Two-dimensional Mg¹⁰⁺: finding a lower bound with a short, complete proof

Electrons 1 and 2 move in the xy plane around a fixed nucleus of charge 12. Their distances from it are a and b, and from each other u, and ∇ acts on the coordinates of both. E is the ground-state energy. In units of 1/12 bohr and 144 hartree
  H = −∇²/2 + V, with V = −1/a − 1/b + 1/(12u).
A large variational calculation gives E ≈ −3.80802 (computed), and the continuum starts at −2. The task is to prove a lower bound without a basis set.

The configurations are |a − b| ≤ u ≤ a + b. The cosines of the triangle's angles at 1, 2 and the nucleus are c₁ = (a² + u² − b²)/(2au), c₂ = (b² + u² − a²)/(2bu) and c = (a² + b² − u²)/(2ab). The lowest state is unique and has no nodes, so it is a function of a, b and u that is symmetric in a and b. With Δ = ∇²,
  |∇a|² = 1, |∇b|² = 1, |∇u|² = 2, ∇a·∇b = 0, ∇a·∇u = c₁, ∇b·∇u = c₂, Δa = 1/a, Δb = 1/b, Δu = 2/u.

The local energy of φ = exp(−S) is
  W = Hφ/φ = V + ΔS/2 − |∇S|²/2.
For any state ψ of this form, integration by parts gives ⟨ψ|H − W|ψ⟩ = ∫|∇ψ − ψ∇φ/φ|²/2 ≥ 0, so E ≥ inf W (Barta's inequality). Here S must be finite inside the region. It may have cusps, but no kink across a surface, which would add a delta function to W. To be checked by hand, the proof must be short, so allow at most 30 terms in the numerator of W minus a constant, as one fraction in a, b and u. Limits are for ε → 0⁺. Proved bounds are rounded outwards.

A beam search adds simple terms to S one at a time, within that limit, with constants sized from the variational calculation. At each step it keeps up to three forms of S, judged by their gap to the computed E and the length of the numerator, and in all it tries about 12. The steps below retrace the winning form, and show in hindsight that all but the last fall short of the final bound. Each new term is compared with others that are picked afterwards, from those that do clearly worse, or from the best few of those that are too long for the search.

Start with S = α(a + b), for which
  W = (α − 2)/(2a) + (α − 2)/(2b) + 1/(12u) − α².
A search over simple configurations finds a few that bound inf W from above.
  At a = 0.2 + ε, b = ε, u = 0.2 (electron 2 at the nucleus, in line on the same side of the nucleus), εW tends to C₁ = α/2 − 1, which must not be negative.
  At a = 0.5/ε, b = 0.5/ε, u = 1/ε (both far away, in line on opposite sides of the nucleus), W tends to W₁ = −α².
So inf W ≤ W₁ + 8C₁ = −α² + 4α − 8 = −4 − (α − 2)². Whatever the coefficients, that is at most −4.

Some candidates for a term βf, with all the coefficients optimized (computed):
  f | terms in the numerator | best β | inf W
  ab/(a + b) | 16 | 0.040 | −3.928
  u²/(a + b) | 30 | no gain (meaning under about 1% of what is left to gain)
  (a − b)²/(0.3 + u) | 84 | no gain
  ab/(0.5 + a + b)² | 70 | no gain
  u² | 11 | no gain
The winning form has f = ab/(a + b), for which Δf = a/(b(a + b)) + b/(a(a + b)) − 3a/(a + b)² − 3b/(a + b)² + 4ab/(a + b)³, so that S = α(a + b) + βab/(a + b).
The optimum has α ≈ 1.96 and β ≈ 0.0404. To leave room to round the coefficients, aim for E ≥ −3.94. No short proof of that is found, so settle for E ≥ −3.96.

Round the coefficients to fractions one at a time, optimizing the rest again. Repeat with larger denominators, and keep the shortest proof found. With S = 59(a + b)/30 + ab/(30(a + b)),
  ∂S/∂a = 59/30 + b/(30(a + b)) − ab/(30(a + b)²) = (59a² + 118ab + 60b²)/(30(a + b)²)
  ∂S/∂b = 59/30 + a/(30(a + b)) − ab/(30(a + b)²) = (60a² + 118ab + 59b²)/(30(a + b)²)
  ∂S/∂u = 0
  ΔS = 59/(30a) + 59/(30b) + a/(30b(a + b)) + b/(30a(a + b)) − a/(10(a + b)²) − b/(10(a + b)²) + 2ab/(15(a + b)³)
Multiply W + 3.96 by D = 1800abu(a + b)⁴, which is positive, one part at a time:
  D(V + 3.96) = 150a⁵b − 1800a⁵u + 600a⁴b² − 9000a⁴bu + 900a³b³ − 18000a³b²u + 600a²b⁴ − 18000a²b³u + 150ab⁵ − 9000ab⁴u − 1800b⁵u + 7128a⁵bu + 28512a⁴b²u + 42768a³b³u + 28512a²b⁴u + 7128ab⁵u
  DΔS/2 = 1800a⁵u + 8850a⁴bu + 17670a³b²u + 17670a²b³u + 8850ab⁴u + 1800b⁵u
  D|∇S|²/2 = abu(59a² + 118ab + 60b²)² + abu(60a² + 118ab + 59b²)²
    = 7081a⁵bu + 28084a⁴b²u + 42008a³b³u + 28084a²b⁴u + 7081ab⁵u
  N = D(W + 3.96) = 150a⁵b + 600a⁴b² − 150a⁴bu + 900a³b³ − 330a³b²u + 600a²b⁴ − 330a²b³u + 150ab⁵ − 150ab⁴u + 47a⁵bu + 428a⁴b²u + 760a³b³u + 428a²b⁴u + 47ab⁵u
Take out factors that can't be negative in any configuration:
  N = 30ab(5a³ + 11a²b + 11ab² + 5b³)(a + b − u) + 120a⁴b² + 240a³b³ + 120a²b⁴ + 47a⁵bu + 428a⁴b²u + 760a³b³u + 428a²b⁴u + 47ab⁵u
In the final forms, every term is a product of squares and of factors that are nonnegative in the allowed ranges, so W ≥ −3.96 everywhere, and E ≥ −3.96.